Bound states of a waveguide link with two leads

· · ↑ · · ·
· A B · · ·
C D E F G H
I J · · · ↓

The lettered columns are 3, 3, 4, 4, 5 and 4 wide, and the rows, from the top, 5, 3 and 5 high. Each arrow continues its row or column to infinity. With hard walls, bound the eigenvalues λₙ of −∇² below the continuum.

Bounds are rounded outwards (lower ones down, upper ones up). Gaps and binding energies come from the printed numbers.

The leads are 4 wide, so the continuum's edge is π²/16 = 0.6168503. Hersch's method gives each shared border its own number p, and adds p∫ψ² over that border to the energy on one side and −p∫ψ² on the other, which changes nothing in total. Each piece then separates into intervals with these Robin coefficients at their ends (∞ at walls), and λ₁ is at least the lowest piece's level. The table gives each interval's two coefficients and its ground state, with rounded constants and coordinates measured within the piece, and adds up the exact levels, each rounded down.

piece | x ends: ground state | y ends: ground state | level ≥
A | (∞, −0.1): sin(0.451x) | (−0.1, ∞): sin(0.233(5−y)) | 0.203 + 0.054 = 0.257
B | (0.1, ∞): sin(0.448(4−x)) | (0, 0.59): cos(0.238y) | 0.200 + 0.056 = 0.256
C | (∞, −0.4): sinh(0.263x) | (0.1, ∞): sin(0.580(3−y)) | −0.070 + 0.336 = 0.266
D | (0.4, 0.2): cos(0.409x − 0.77) | (0.3, 0.1): cos(0.338y − 0.73) | 0.167 + 0.114 = 0.281
E | (−0.2, 0.9): sinh(0.0509(4−x) + 0.057) | (∞, 0): sin(πy/6) | −0.003 + 0.274 = 0.271
F | (−0.9, 0.9): exp(−0.9x) | (∞, ∞): sin(πy/3) | −0.810 + 1.096 = 0.286
G | (−0.9, 0.5): cosh(0.900(5−x) + 0.63) | (∞, ∞): sin(πy/3) | −0.811 + 1.096 = 0.285
H | (−0.5, ∞): sinh(0.479(4−x)) | (0.59, ∞): sin(0.747(3−y)) | −0.230 + 0.557 = 0.327
I | (∞, −0.1): sin(0.451x) | (∞, −0.1): sin(0.233y) | 0.203 + 0.054 = 0.257
J | (0.1, ∞): sin(0.580(3−x)) | (∞, −0.3): sinh(0.258y) | 0.336 − 0.067 = 0.269

The leads at B and H, with p = −0.59, have π²/16 − 0.59² ≥ 0.268. So λ₁ ≥ 0.256.

Cutting off a lead 1.5 widths down with a Robin wall of coefficient κ leaves a tail that costs at least its threshold minus κ². So λₙ is at least the smaller of that and the cut region's n-th level, which finite elements bound by Lehmann–Goerisch. The same functions, with tails that decay at the rate κ, give upper bounds. Binding is the edge minus the upper bound.

n | κ | lower | upper | binding/edge | gap/binding
1 | 0.5635 | 0.299197 | 0.299202 | 51.5% | 0.0016%
2 | 0.4433 | 0.420277 | 0.420280 | 31.9% | 0.0015%

Neumann cuts 0.5 widths down the leads leave level 3 at or above 0.6175, so exactly two levels lie below the edge. The maps give the trial probabilities in percent (uncertified), with the sign of ψ, or ± where both signs matter.

n = 1, with 1% in the leads:
 · 20 35  ·  ·  ·
 3 18 15 <1 <1 <1
 3  5  ·  ·  ·  ·

n = 2, with 1% in the leads:
  ·  −5 −16   ·   ·   ·
+10 +11  −2  <1  <1  <1
+27 +28   ·   ·   ·   ·